Delsarte–Yudin and Cohn–Woo three-point bounds for 39 particles on the sphere S³ with the Yukawa repulsion exp(−1.5r)/r

N = 39 classical particles lie on the unit sphere in ℝ⁴, and r is the chord between two. The energy E sums exp(−1.5r)/r over all 741 pairs, and E₀ is its minimum.

Bounds are rounded outwards (lower ones down, upper ones up). The percentages that pairs and triples leave or close come from the printed bounds, and shares of the slack are rounded so that they add up.

Write exp(−1.5r)/r as f(t), with t = x·y = 1 − r²/2. The zonal polynomials of S³ are P₁ = t, P₂ = (4t² − 1)/3, P₃ = 2t³ − t, P₄ = (16t⁴ − 12t² + 1)/5, P₅ = (16t⁵ − 16t³ + 3t)/3, P₆ = (64t⁶ − 80t⁴ + 24t² − 1)/7, … By the addition theorem, each structure factor S_k = 1 + (2/39) Σ_pairs P_k(t) is a sum of squares. For h = Σ c_k P_k,
E = 760.5 c₀ − 19.5 h(1) + Σ_pairs (f − h) + 19.5 Σ_(k≥1) c_k S_k,
so E₀ ≥ 760.5 c₀ − 19.5 h(1) if h ≤ f and c₁, c₂, … ≥ 0.

Where should h touch f? The uniform moments are ⟨t^j⟩ = 0, 1/4, 0, 1/8, 0, 5/64, 0, … If S₁ to S_m vanished, a particle's 38 partners would have Σ t^j = 39⟨t^j⟩ − 1 = −1, 35/4, −1, 31/8, −1, 131/64, −1, … up to j = m. Rule m, the Gauss or Radau quadrature for these sums, puts w partners at each root t of a polynomial. As f's derivatives are nonnegative, its Hermite interpolant there is an h ≤ f. Each has c_k ≥ 0, and proves E₀ ≥ 19.5 Σ w f. The last column is the rule's own 1 + Σ w P_(m+1)(t), which no real configuration can make negative. All entries are calculated from the unrounded t and w.
m | polynomial | t (w) | f(t) | lower bound | S_(m+1)
1 | 38t + 1 | −1/38 (38) | 0.08138 | 60.3 | −12
2 | (t + 1)(148t − 31) | −1 (7.41), 0.209 (30.59) | 0.02489, 0.1206 | 75.5 | −12
3 | 136t² + 12t − 31 | −0.524 (18.29), 0.435 (19.71) | 0.04177, 0.1911 | 88.34 | −5.7
4 | (t + 1)(186t² − 38t − 31) | −1 (2.53), −0.319 (20.23), 0.523 (15.24) | 0.02489, 0.05389, 0.2366 | 92.80 | −5.3
5 | 50t³ + 12t² − 21t − 2 | −0.737 (8.41), −0.092 (17.95), 0.589 (11.64) | 0.03278, 0.07370, 0.2829 | 95.375 | −2.0
6 | (t + 1)(304t³ + 6t² − 114t − 1) | −1 (0.95), −0.618 (10.23), −0.009 (16.25), 0.607 (10.57) | 0.02489, 0.03742, 0.08361, 0.2984 | 95.902 | 0.32
At m = 7, 144t⁴ + 160t³ − 48t² − 60t − 1 has a root outside (−1, 1). Rule 6 has S₈ = 6.5, S₉ = −0.26, S₁₀ = −0.88, S₁₁ = 0.16, S₁₂ = 1.9. Imposing S_k ≥ 0 up to k = 22 gives 95.964.

For an explicit h of degree 5, round the nodes to −0.7, −0.7, −0.1, −0.1, 0.6, 0.6 (doubled where h is tangent). Calculated unrounded and shown to 6 decimals, f's divided differences are
order 0: 0.034124, 0.034124, 0.072869, 0.072869, 0.292272, 0.292272
order 1: 0.037796, 0.064575, 0.106815, 0.313433, 0.855496
order 2: 0.044632, 0.0704, 0.295169, 0.774376
order 3: 0.042946, 0.172899, 0.684582
order 4: 0.099964, 0.393602
order 5: 0.225876
h = 0.034124 + 0.037796(t + 0.7) + 0.044632(t + 0.7)² + 0.042946(t + 0.7)²(t + 0.1) + 0.099964(t + 0.7)²(t + 0.1)² + 0.225876(t + 0.7)²(t + 0.1)²(t − 0.6)
= 0.084381 + 0.124461t + 0.106611t² + 0.162231t³ + 0.32584t⁴ + 0.225876t⁵
= 0.151764 + 0.276162 P₁ + 0.263243 P₂ + 0.194053 P₃ + 0.101825 P₄ + 0.042352 P₅.
Here f − h = (t + 0.7)²(t + 0.1)²(t − 0.6)² f⁽⁶⁾(ξ)/720 ≥ 0, h(1) = 1.029399 and E₀ ≥ 95.34.

Could real particles follow rule 6? Call its shells A, B, C, D. The polynomials ℓ_a = Σ ℓ_ak P_k that are 1 on shell a and 0 on the others are −0.0027 − 0.2054 P₁ − 0.0243 P₂ − 0.8216 P₃, 0.3337 − 0.3632 P₁ + 1.057 P₂ + 1.7538 P₃, 0.3291 − 0.3654 P₁ − 2.0392 P₂ − 1.3447 P₃, 0.34 + 0.934 P₁ + 1.0065 P₂ + 0.4125 P₃. Sums of their products would be uniform averages, so a pair in shell c, at t, would carry 39 Σ ℓ_ak ℓ_bk P_k(t)/n_k − ℓ_a(1)δ_bc − ℓ_b(1)δ_ac triangles with the other sides a and b, where n_k = 1, 4, 9, 16 counts harmonics. The table uses the unrounded t and ℓ, and takes each triangle on one of its sides.
ab on c | Gram determinant | count
AA on A | −4 | 0.054
AB on A | −2.618 | −0.143
AC on A | −1.018 | 0.176
AD on A | −0.154 | −0.138
BB on A | −1.527 | 0.399
BC on A | −0.393 | −0.603
BD on A | −0.0001 | 10.578
CC on A | −0.0003 | 16.533
CD on A | −0.358 | 0.149
DD on A | −1.474 | −0.022
BB on B | −0.618 | −0.07
BC on B | 0.229 | 4.421
BD on B | 0.331 | 4.843
CC on B | 0.618 | 7.23
CD on B | 0.256 | 4.658
DD on B | −0.574 | 0.084
CC on C | 1 | 5.086
CD on C | 0.632 | 4.651
DD on C | 0.257 | 2.974
DD on D | 0.342 | 4.912
The count is negative for AB on A, AD on A, BC on A, DD on A and BB on B. The count is positive, although a negative determinant forbids the triangle, for AA on A, AC on A, BB on A, BD on A, CC on A, CD on A and DD on B.

For three distinct particles x, y, z let u = x·y, v = x·z, p = y·z − uv and q = (1 − u²)(1 − v²). The zonal polynomials of the azimuths about x become Q₀ = 1, Q₁ = p, Q₂ = (3p² − q)/2, Q₃ = (5p³ − 3pq)/2, Q₄ = (35p⁴ − 30p²q + 3q²)/8, Q₅ = (63p⁵ − 70p³q + 15pq²)/8, … Averaged over triples, M_k[i, j] = 37⟨u^i v^j Q_k⟩ + ⟨u^(i+j) (1 − u²)^k⟩ is positive semidefinite, by the same addition theorem, and the Gram determinant requires q ≥ p². A semidefinite program adds this up to total degree D, and interval arithmetic verifies its bound.
D | moments | nearest shells t (w) with w > 0.06, uncertified | lower bound | seconds
12 | 101 | …, −0.98 (0.5), −0.64 (9.2), −0.19 (5.4), 0.05 (12.1), 0.61 (10.3) | no gain | 1.1
14 | 146 | …, −0.27 (2.5), −0.05 (8.2), 0.09 (6.8), 0.6 (7.3), 0.63 (3) | 95.990 | 3.5
16 | 203 | …, −0.54 (3.4), −0.16 (6.9), 0.08 (10.3), 0.4 (0.2), 0.61 (10) | 96.044 | 22

The best of 1000 numerical descents has, numerically, 14 kinds of site, with t from −1 to 0.699. Its verified energy gives 96.044 ≤ E₀ ≤ 96.309. Random positions average 137.40, so the correlation energy (the amount that the upper bound saves) is 41.09. Pairs alone leave 0.84% of the correlation energy. Triples close 0% of that at D = 12, 7.5% at D = 14 and 23.2% at D = 16, leaving 0.64%.

At D = 16 the gain over pairs (uncertified) falls to 50% without M₁, 71% without M₂, 57% without M₃, 82% without M₄ and 94% without M₅. It stays above 95% without any one of q ≥ p² and M₀. These tests don't cover the other constraints. S₁ to S₁₀ are 0, 0.00045, 0, 0.00060, 0, 0.059, 0.97, 4.7, 0.59, 0 in the relaxed optimum (where 0 means under 10⁻⁴) and 1.3×10⁻⁶, 0.0010, 0.0029, 0.0015, 0.020, 0.15, 1.4, 3.8, 0.49, 0.47 in the trial. On the trial, the certificate's slack comes from penalized triangles (57%), M₄ (10%), M₃ (8%), the S_k (7%) and smaller terms (18%). No pair's slack can exceed the gap, so interval bounds on it show that a ground state has every r ≥ 0.33.